A particle in a wavy disc with the harmonics 3, 4 and 6

A hard wall follows (ρ cos t, ρ sin t), with ρ = 1 + 0.05 cos 3t − 0.05 cos 4t + 0.02 cos 6t. Bound the lowest eigenvalue λ of the continuum −∇² inside.

Bounds, including those on the sums u and v, are rounded outwards (lower ones down, upper ones up). Percentages come from the printed bounds.

The area is 1.0027π, so Faber–Krahn gives λ ≥ 5.767. In polar coordinates, these two sums solve −∇²ψ = k²ψ exactly, for k = 2.4 and 2.45:

u = J₀(2.4r) + 0.01 J₁(2.4r) cos θ + 0.3 J₃(2.4r) cos 3θ − 0.97 J₄(2.4r) cos 4θ + 0.06 J₅(2.4r) cos 5θ + 6 J₆(2.4r) cos 6θ + 14 J₇(2.4r) cos 7θ − 52 J₈(2.4r) cos 8θ
v = J₀(2.45r) + 0.02 J₁(2.45r) cos θ + 0.03 J₂(2.45r) cos 2θ + 0.27 J₃(2.45r) cos 3θ − 0.94 J₄(2.45r) cos 4θ + 0.09 J₅(2.45r) cos 5θ + 5.1 J₆(2.45r) cos 6θ + 13 J₇(2.45r) cos 7θ − 43 J₈(2.45r) cos 8θ

Along the part of the wall that symmetry doesn't repeat, with each term rounded to four decimals and left out if that gives zero:

t | r | u on the wall | v on the wall
0° | 1.020 | −0.0222 + 0.0051 + 0.0621 − 0.0667 + 0.0011 + 0.0226 + 0.0095 − 0.0055 = 0.0060 | −0.0479 + 0.0099 + 0.0134 + 0.0584 − 0.0693 + 0.0018 + 0.0215 + 0.0101 − 0.0053 = −0.0074
15° | 1.010 | −0.0104 + 0.0050 + 0.0430 − 0.0323 + 0.0003 − 0.0023 + 0.0026 = 0.0059 | −0.0361 + 0.0097 + 0.0115 + 0.0405 − 0.0335 + 0.0004 − 0.0024 + 0.0025 = −0.0074
30° | 1.005 | −0.0037 + 0.0045 + 0.0317 − 0.0009 − 0.0208 − 0.0074 + 0.0025 = 0.0059 | −0.0294 + 0.0088 + 0.0066 + 0.0330 − 0.0014 − 0.0198 − 0.0079 + 0.0024 = −0.0077
45° | 1.015 | −0.0156 + 0.0036 − 0.0434 + 0.0655 − 0.0007 + 0.0065 − 0.0053 = 0.0106 | −0.0413 + 0.0071 − 0.0409 + 0.0681 − 0.0012 + 0.0069 − 0.0051 = −0.0064
60° | 0.995 | 0.0088 + 0.0026 − 0.0588 + 0.0307 + 0.0005 + 0.0196 + 0.0040 + 0.0023 = 0.0097 | −0.0170 + 0.0051 − 0.0066 − 0.0554 + 0.0319 + 0.0008 + 0.0187 + 0.0043 + 0.0022 = −0.0160
75° | 0.940 | 0.0799 + 0.0014 − 0.0365 − 0.0252 + 0.0007 − 0.0053 + 0.0015 = 0.0165 | 0.0544 + 0.0028 − 0.0108 − 0.0344 − 0.0262 + 0.0012 − 0.0056 + 0.0014 = −0.0172
90° | 0.930 | 0.0926 − 0.0486 − 0.0134 − 0.0027 = 0.0279 | 0.0672 − 0.0123 − 0.0506 − 0.0128 − 0.0026 = −0.0111
105° | 1.010 | −0.0104 − 0.0013 + 0.0430 − 0.0323 − 0.0010 + 0.0086 + 0.0026 = 0.0092 | −0.0361 − 0.0026 − 0.0115 + 0.0405 − 0.0335 − 0.0016 + 0.0091 + 0.0025 = −0.0332
120° | 1.095 | −0.1099 − 0.0023 + 0.0722 + 0.0422 − 0.0007 + 0.0334 − 0.0075 + 0.0047 = 0.0321 | −0.1348 − 0.0045 − 0.0070 + 0.0677 + 0.0437 − 0.0012 + 0.0318 − 0.0080 + 0.0046 = −0.0077
135° | 1.085 | −0.0991 − 0.0033 + 0.0501 + 0.0820 + 0.0010 − 0.0101 − 0.0088 = 0.0118 | −0.1241 − 0.0064 + 0.0470 + 0.0850 + 0.0016 − 0.0107 − 0.0085 = −0.0161
150° | 1.005 | −0.0037 − 0.0045 + 0.0317 + 0.0009 − 0.0208 + 0.0074 + 0.0025 = 0.0135 | −0.0294 − 0.0088 + 0.0066 + 0.0330 + 0.0014 − 0.0198 + 0.0079 + 0.0024 = −0.0067
165° | 0.940 | 0.0799 − 0.0053 − 0.0365 − 0.0252 − 0.0002 + 0.0014 + 0.0015 = 0.0156 | 0.0544 − 0.0104 + 0.0108 − 0.0344 − 0.0262 − 0.0003 + 0.0015 + 0.0014 = −0.0032
180° | 0.920 | 0.1059 − 0.0055 − 0.0491 − 0.0468 − 0.0007 + 0.0127 − 0.0048 − 0.0025 = 0.0092 | 0.0806 − 0.0110 + 0.0122 − 0.0464 − 0.0487 − 0.0011 + 0.0121 − 0.0051 − 0.0024 = −0.0098

A fine grid with a bound on the second derivative proves u ≥ 0.0057 and v ≤ −0.0019 on the whole wall. As v(0) = 1, a nodal domain of v lies inside, so λ ≤ 2.45² = 6.0025. If u were negative somewhere inside, that nodal domain would have the level 2.4², and so by Faber–Krahn an area of at least 1.004π. The area 1.0027π is too small. So u is positive, and by Barta λ ≥ 2.4² = 5.76, which falls short of the first bound. Linear programs for the coefficients, which must leave a margin for the gaps in the grid, give:

highest order | lower | upper | gap/upper | time
0 | 4.74 | 6.84 | 31% | 0.2 s
1 | 5.01 | 6.80 | 26% | 0.3 s
2 | 5.02 | 6.52 | 23% | 0.3 s
4 | 5.66 | 6.09 | 7.1% | 0.3 s
7 | 5.81 | 5.97 | 2.7% | 0.5 s
11 | 5.865 | 5.915 | 0.85% | 1.0 s
17 | 5.8848 | 5.8945 | 0.16% | 1.4 s

The best lower bound, 5.8848, beats Faber–Krahn by 2.0%.